A sum of squares for a compass model on a graph of eight sites and eight bonds

Each site has a spin ½ with Pauli matrices X, Y, Z, and a string is a product of these. Enclose the lowest eigenvalue E₀ of
  (a) H = Z₁Z₂ + X₁X₃ + X₂X₄ + Z₃Z₅ + Y₄Y₆ + X₅X₆ + Z₆Z₇ + X₇X₈
  (b) H = −2X₁X₂ − 2Y₁Y₃ − Y₂Y₄ − Z₃Z₅ − Z₄Z₆ − X₅X₆ − 4Y₆Y₇ − 2X₇X₈

Bounds are rounded outwards (lower ones down, upper ones up). Unless stated otherwise, percentages come from the rounded numbers as printed.

(a) Giving each term its own lowest eigenvalue, E₀ ≥ −8. The aim is to write the energy as a constant plus squares A†A, whose means cannot be negative. In A†A, two strings with real coefficients leave a cross term only if they commute, and a relative factor i reverses that. Take
  A₁ = 7 + 2Z₁Z₂ + 2X₁X₃ + 4X₂X₄ + 4Z₃Z₅ − 2iZ₁Y₂X₄ + 2iX₁Y₃Z₅
    A₁†A₁ = 97 + 44Z₁Z₂ + 44X₁X₃ + 48X₂X₄ + 48Z₃Z₅ + 16Z₁Z₂Z₃Z₅ − 8Y₁Z₂Y₃Z₅ + 16X₁X₂X₃X₄ − 8Y₁Y₂X₃X₄ + 32X₂Z₃X₄Z₅
  A₂ = 4 + 2Y₄Y₆ + 2X₅X₆ + 2Z₆Z₇ + iZ₁Y₂X₄ − iX₁Y₃Z₅
    A₂†A₂ = 30 + 16Y₄Y₆ + 16X₅X₆ + 16Z₆Z₇ + 4Z₁Y₂Z₄Y₆ − 4X₁Y₃Y₅X₆
  A₃ = 2Z₁Z₂ − 2X₁X₃ + 4X₂X₄ − 4Z₃Z₅ + iY₁Z₂X₃ − 2iZ₃Y₅X₆ + 2iX₂Z₄Y₆
    A₃†A₃ = 49 − 16Z₁Z₂Z₃Z₅ + 4X₁X₃ − 8Z₁Y₂Z₄Y₆ − 16X₁X₂X₃X₄ + 4Z₁Z₂ + 8X₁Y₃Y₅X₆ − 32X₂Z₃X₄Z₅ + 8Y₁Y₂X₃X₄ + 16Y₄Y₆ + 8Y₁Z₂Y₃Z₅ + 16X₅X₆
  A₄ = Z₆ + 4Z₇ + 3iY₇X₈
    A₄†A₄ = 26 + 8Z₆Z₇ + 24X₇X₈
Let W = A₁†A₁ + 2A₂†A₂ + A₃†A₃ + 2A₄†A₄, and compare it with the energy term by term:
operator | coefficient in W | in 48H
Z₁Z₂ | 44 + 4 = 48 | 48
X₁X₃ | 44 + 4 = 48 | 48
X₂X₄ | 48 | 48
Z₃Z₅ | 48 | 48
Y₄Y₆ | 2·16 + 16 = 48 | 48
X₅X₆ | 2·16 + 16 = 48 | 48
Z₆Z₇ | 2·16 + 2·8 = 48 | 48
X₇X₈ | 2·24 = 48 | 48
Z₁Z₂Z₃Z₅ | 16 − 16 = 0 | 0
Y₁Z₂Y₃Z₅ | −8 + 8 = 0 | 0
X₁X₂X₃X₄ | 16 − 16 = 0 | 0
Y₁Y₂X₃X₄ | −8 + 8 = 0 | 0
X₂Z₃X₄Z₅ | 32 − 32 = 0 | 0
Z₁Y₂Z₄Y₆ | 2·4 − 8 = 0 | 0
X₁Y₃Y₅X₆ | 2·(−4) + 8 = 0 | 0
1 | 97 + 2·30 + 49 + 2·26 = 258 | 0
So 48H = W − 258. As ⟨W⟩ ≥ 0, E₀ ≥ −43/8 = −5.375.

For an upper bound, start from the uniform mixture with Z₁Z₂ = Z₃Z₅ = Y₄Y₆ = X₇X₈ = −1. With c = cos θ and s = sin θ, U = exp(iθG/2) has U†PU = cP + i·sPG if P anticommutes with G. Apply U in turn for
  G = Z₃Y₅X₆, c₁ = 15/17, s₁ = −8/17
  G = Z₁Y₂X₄, c₂ = 15/17, s₂ = −8/17
  G = Z₆Y₇X₈, c₃ = 12/13, s₃ = 5/13
  G = X₁Y₃Z₅, c₄ = 12/13, s₄ = −5/13
Only products of the fixed strings have nonzero means in the starting state, so ⟨Z₁Z₂⟩ = −c₂c₄ = −180/221, ⟨X₁X₃⟩ = c₁s₄ = −75/221, ⟨X₂X₄⟩ = s₂ = −8/17, ⟨Z₃Z₅⟩ = −c₁c₄ = −180/221, ⟨Y₄Y₆⟩ = −c₁c₂c₃ = −2700/3757, ⟨X₅X₆⟩ = s₁c₃c₄ = −1152/2873, ⟨Z₆Z₇⟩ = −s₃ = −5/13, ⟨X₇X₈⟩ = −c₃ = −12/13. This gives ⟨H⟩ = −180/221 − 75/221 − 8/17 − 180/221 − 2700/3757 − 1152/2873 − 5/13 − 12/13 ≤ −4.8662.

Hence −5.375 ≤ E₀ ≤ −4.8662, a gap of 10% of the trial energy's depth below the spectrum's mean (at 0). Numerically (uncertified) E₀ ≈ −5.2121, so the upper bound has 68% of the slack. Of the unrounded lower bound's slack in the ground state, in shares rounded to add up, the squares in turn hold 16%, 40%, 21%, 23%.

(b) Term by term, E₀ ≥ −14. Take
  A₁ = 2 − 3X₁X₂ + 2iX₁Z₂Y₄ − iY₁X₃Z₅
    A₁†A₁ = 18 − 12X₁X₂ − 12Y₂Y₄ − 6Z₁X₂X₃Z₅
  A₂ = 4 − 2Z₄Z₆ − 2X₅X₆ − 3Y₆Y₇
    A₂² = 33 − 16Z₄Z₆ − 16X₅X₆ − 24Y₆Y₇
  A₃ = 2Y₁ − 2Y₃ + iZ₁X₂ + iX₃Z₅
    A₃†A₃ = 10 − 8Y₁Y₃ − 4X₁X₂ − 4Z₃Z₅ + 2Z₁X₂X₃Z₅
  A₄ = 5Y₆ − 6Y₇ − 4iZ₇X₈
    A₄†A₄ = 77 − 60Y₆Y₇ − 48X₇X₈
Let W = 4A₁†A₁ + 3A₂² + 12A₃†A₃ + 2A₄†A₄:
operator | in W | in 48H
X₁X₂ | 4·(−12) + 12·(−4) = −96 | −96
Y₁Y₃ | 12·(−8) = −96 | −96
Y₂Y₄ | 4·(−12) = −48 | −48
Z₃Z₅ | 12·(−4) = −48 | −48
Z₄Z₆ | 3·(−16) = −48 | −48
X₅X₆ | 3·(−16) = −48 | −48
Y₆Y₇ | 3·(−24) + 2·(−60) = −192 | −192
X₇X₈ | 2·(−48) = −96 | −96
Z₁X₂X₃Z₅ | 4·(−6) + 12·2 = 0 | 0
1 | 4·18 + 3·33 + 12·10 + 2·77 = 445 | 0
So 48H = W − 445. Thus E₀ ≥ −445/48 ≥ −9.2709.

For an upper bound, take these blocks side by side (unnormalized, with Z = 1 on ↑):
  3|↑↑⟩ + |↑↓⟩ + 3|↓↑⟩ − |↓↓⟩ on sites 1 and 3, with ⟨X₁⟩ = ⟨Z₃⟩ = 4/5, ⟨Y₁Y₃⟩ = 3/5
  |↑↑⟩ − 4|↑↓⟩ − |↓↑⟩ − 4|↓↓⟩ on sites 2 and 4, with ⟨X₂⟩ = 15/17, ⟨Z₄⟩ = −15/17, ⟨Y₂Y₄⟩ = 8/17
  |↑⟩ on site 5, with ⟨X₅⟩ = 0, ⟨Z₅⟩ = 1
  |↑↑⟩ + |↑↓⟩ + 2|↓↑⟩ − 2|↓↓⟩ on sites 6 and 7, with ⟨X₆⟩ = 0, ⟨Z₆⟩ = ⟨X₇⟩ = −3/5, ⟨Y₆Y₇⟩ = 4/5
  |↑⟩ − |↓⟩ on site 8, with ⟨X₈⟩ = −1
A term's mean is the product of its parts' means in the blocks. This gives ⟨H⟩ = −2·(4/5)·(15/17) − 2·(3/5) − 8/17 − 4/5 − (−15/17)·(−3/5) − 4·(4/5) − 2·(−3/5)·(−1) = −749/85 ≤ −8.8117.

Hence −9.2709 ≤ E₀ ≤ −8.8117, a gap of 5.2% of the trial energy's depth below the spectrum's mean (at 0). Numerically E₀ ≈ −9.2242, so the upper bound has 90% of the slack. The squares hold 5%, 58%, 15%, 22%.